One electron on the bare nuclei of C₃H₈N₂ (SMILES CN/C=C/N)

The 13 nuclei of C₃H₈N₂ are fixed by this idealized Z-matrix, in bohr and degrees:
C1
N2 C1 2.75
C3 N2 2.6 C1 124
C4 C3 2.55 N2 127 C1 165
N5 C4 2.6 C3 127 N2 180
H6 C1 2.05 N2 110 C3 170
H7 C1 2.05 N2 111 C3 −70
H8 C1 2.05 N2 111 C3 50
H9 N2 1.9 C1 115 H6 −40
H10 C3 2.05 N2 113 C1 −15
H11 C4 2.05 C3 120 N2 0
H12 N5 1.9 C4 113 C3 −145
H13 N5 1.9 C4 113 C3 −20
One nonrelativistic electron in ℝ³ has H = −½Δ − Σ Zᵢ/rᵢ in atomic units. We enclose the deepest levels of this ion, C₃H₈N₂³⁹⁺.

Bounds are rounded outwards (lower ones down, upper ones up). Percentages come from the printed numbers.

Near a nucleus Z, the other 12 attract by Φ + U₁ + U₂ + …, where the multipole Uₗ has the angular mean square (Mₗrˡ)²/(2l+1), so M₁ is the field. Its 1s level should be near e = −Z²/2 − Φ. Distances are shown rounded, but all sums use them unrounded.
C1: Φ = 7/2.75 + 6/4.72 + 6/7.11 + 7/9.31 + 3×1/2.05 + 1/3.95 + 1/4.98 + 1/7.85 + 1/10.8 + 1/9.46 ≈ 7.655, so e ≈ −25.655. The fields, 0.93 from N2, 0.27 from C3, 0.24 from H6, 0.24 from H7 and 8 more, combine to M₁ = 1.23; M₂ = 0.307 and M₃ = 0.230.
N2: Φ = 6/2.75 + 6/2.6 + 6/4.61 + 7/7.04 + 1/3.95 + 2×1/3.98 + 1/1.9 + 1/3.89 + 1/5.15 + 1/8.30 + 1/7.51 ≈ 8.774, so e ≈ −33.274. The fields, 0.89 from C3, 0.79 from C1, 0.28 from C4, 0.28 from H9 and 8 more, combine to M₁ = 0.861; M₂ = 0.516 and M₃ = 0.254.
C3: Φ = 6/4.72 + 7/2.6 + 6/2.55 + 7/4.61 + 1/6.37 + 1/5.47 + 1/5.23 + 1/3.80 + 1/2.05 + 1/3.99 + 1/6.07 + 1/4.93 ≈ 9.734, so e ≈ −27.734. The fields, 1.0 from N2, 0.92 from C4, 0.33 from N5, 0.27 from C1 and 8 more, combine to M₁ = 0.715; M₂ = 0.676 and M₃ = 0.278.
C4: Φ = 6/7.11 + 7/4.61 + 6/2.55 + 7/2.6 + 1/8.56 + 1/7.72 + 1/7.77 + 1/4.96 + 1/3.99 + 1/2.05 + 2×1/3.77 ≈ 9.254, so e ≈ −27.254. The fields, 1.0 from N5, 0.92 from C3, 0.33 from N2, 0.24 from H11 and 8 more, combine to M₁ = 0.833; M₂ = 0.643 and M₃ = 0.282.
N5: Φ = 6/9.31 + 7/7.04 + 6/4.61 + 6/2.6 + 1/10.9 + 1/9.75 + 1/9.67 + 1/7.54 + 1/5.15 + 1/3.89 + 2×1/1.9 ≈ 7.182, so e ≈ −31.682. The fields, 0.89 from C4, 0.28 from C3, 0.28 from H12, 0.28 from H13 and 8 more, combine to M₁ = 1.29; M₂ = 0.385 and M₃ = 0.234.

Cutting space into disjoint balls and their exterior, with Neumann conditions, lowers every level. For a nucleus alone in a ball of radius d, the slopes of hydrogen's regular s and p solutions at Zd give floors, in units of Z²: N (d = 0.8) has its first two levels above −0.503×49 and −0.181×49; C (d = 0.9) has its first two levels above −0.504×36 and −0.183×36; H (d = 0.6) has no level under −2.557. In N2's ball the others attract by at most Σ Z/(distance − 0.8) ≈ 6/1.95 + 6/1.8 + 6/3.81 + 7/6.24 + 1/3.15 + 2×1/3.18 + 1/1.1 + 1/3.09 + 1/4.35 + 1/7.50 + 1/6.71, which rounds up to 11.9. The exterior's potential is harmonic, so it is lowest on some ball's surface. For each ball, here are that attraction, the floors under its first two levels, and the floor under the potential on its surface.
ball | others | first | second | surface
C1 | 10.7 | −28.9 | −17.3 | −17.4
N2 | 11.9 | −36.6 | −20.8 | −20.7
C3 | 13.9 | −32.1 | −20.5 | −20.6
C4 | 13.2 | −31.4 | −19.8 | −19.9
N5 | 9.6 | −34.3 | −18.5 | −18.4
H9 (the worst H) | 12.9 | −15.5 | – | −14.6
So at most 5 levels lie under ρ = −20.8, set by N2's second level, and the ground energy is at least −36.6, against −800 for the united atom.

With that count, Temple's lower bound lies about σ²/(−20.8 − e) under the energy of a trial function with variance σ². A plain 1s has σ² ≈ M₁²/Z² + 9M₂²/2Z⁴ + 45M₃²/Z⁶. The factor 1 + Σ Uₗ(1/(lZ²) + r/((l+1)Z)), over l ≤ L, cancels those multipoles and gains about 9M₁²/4Z⁴ + 15M₂²/2Z⁶ + 525M₃²/8Z⁸.
C1: σ² ≈ 1.23²/36 + 0.307²/288 + 0.230²/1037 ≈ 0.042, and with every remainder bounded it is at most 0.043, costing 0.043/4.86 = 0.0088. Polarizing gains 0.0026 + 1.5×10⁻⁵ + 2.1×10⁻⁶, and leaves σ² ≤ 0.00068, 0.00016, 8.4×10⁻⁵ for L = 1, 2, 3.
N2: σ² ≈ 0.861²/49 + 0.516²/534 + 0.254²/2614 ≈ 0.016, and with every remainder bounded it is at most 0.016, costing 0.016/12.5 = 0.0013. Polarizing gains 0.00069 + 1.7×10⁻⁵ + 7.3×10⁻⁷, and leaves σ² ≤ 0.00056, 3.7×10⁻⁵, 6.5×10⁻⁶ for L = 1, 2, 3.
C3: σ² ≈ 0.715²/36 + 0.676²/288 + 0.278²/1037 ≈ 0.016, and with every remainder bounded it is at most 0.017, costing 0.017/6.93 = 0.0025. Polarizing gains 0.00089 + 7.3×10⁻⁵ + 3.0×10⁻⁶, and leaves σ² ≤ 0.0018, 0.00013, 2.1×10⁻⁵ for L = 1, 2, 3.
C4: σ² ≈ 0.833²/36 + 0.643²/288 + 0.282²/1037 ≈ 0.021, and with every remainder bounded it is at most 0.022, costing 0.022/6.45 = 0.0034. Polarizing gains 0.0012 + 6.6×10⁻⁵ + 3.1×10⁻⁶, and leaves σ² ≤ 0.0017, 0.00014, 2.9×10⁻⁵ for L = 1, 2, 3.
N5: σ² ≈ 1.29²/49 + 0.385²/534 + 0.234²/2614 ≈ 0.034, and with every remainder bounded it is at most 0.035, costing 0.035/10.9 = 0.0032. Polarizing gains 0.0016 + 9.4×10⁻⁶ + 6.2×10⁻⁷, and leaves σ² ≤ 0.00042, 5.3×10⁻⁵, 2.6×10⁻⁵ for L = 1, 2, 3.

Lehmann's method treats the 5 functions together: if (H−λ)(H−ρ) is negative on the span of m of them, m levels lie between λ and ρ. Terms between sites are bounded by Cauchy–Schwarz. This and Ritz's upper bounds take 0.7 s of interval arithmetic. The table has each level's enclosure without polarization, its widths before rounding as L grows, and the best enclosure.
level | near | L=0 | widths at L=1, 2, 3 | best | width/Φ
1 | N2 | [−33.2748, −33.2735] | 4×10⁻⁵, 3×10⁻⁶, 5×10⁻⁷ | [−33.2742414, −33.2742408] | 7×10⁻⁶%
2 | N5 | [−31.6857, −31.6824] | 4×10⁻⁵, 5×10⁻⁶, 2×10⁻⁶ | [−31.684072, −31.684069] | 4×10⁻⁵%
3 | C3 | [−27.7363, −27.7339] | 0.0003, 2×10⁻⁵, 5×10⁻⁶ | [−27.734916, −27.734910] | 6×10⁻⁵%
4 | C4 | [−27.2571, −27.2538] | 0.0003, 2×10⁻⁵, 7×10⁻⁶ | [−27.255123, −27.255115] | 9×10⁻⁵%
5 | C1 | [−25.6637, −25.6548] | 0.0001, 3×10⁻⁵, 2×10⁻⁵ | [−25.65749, −25.65747] | 0.0003%

The N levels spread over at least 1.59, from N2 up to N5. The C levels spread over at least 2.07, from C3 up to C1. To more digits C1's e is in [−25.6548088, −25.6548087], so level 5 lies between 0.00266 and 0.00269 below it. The balls' −36.6 was 10% too low.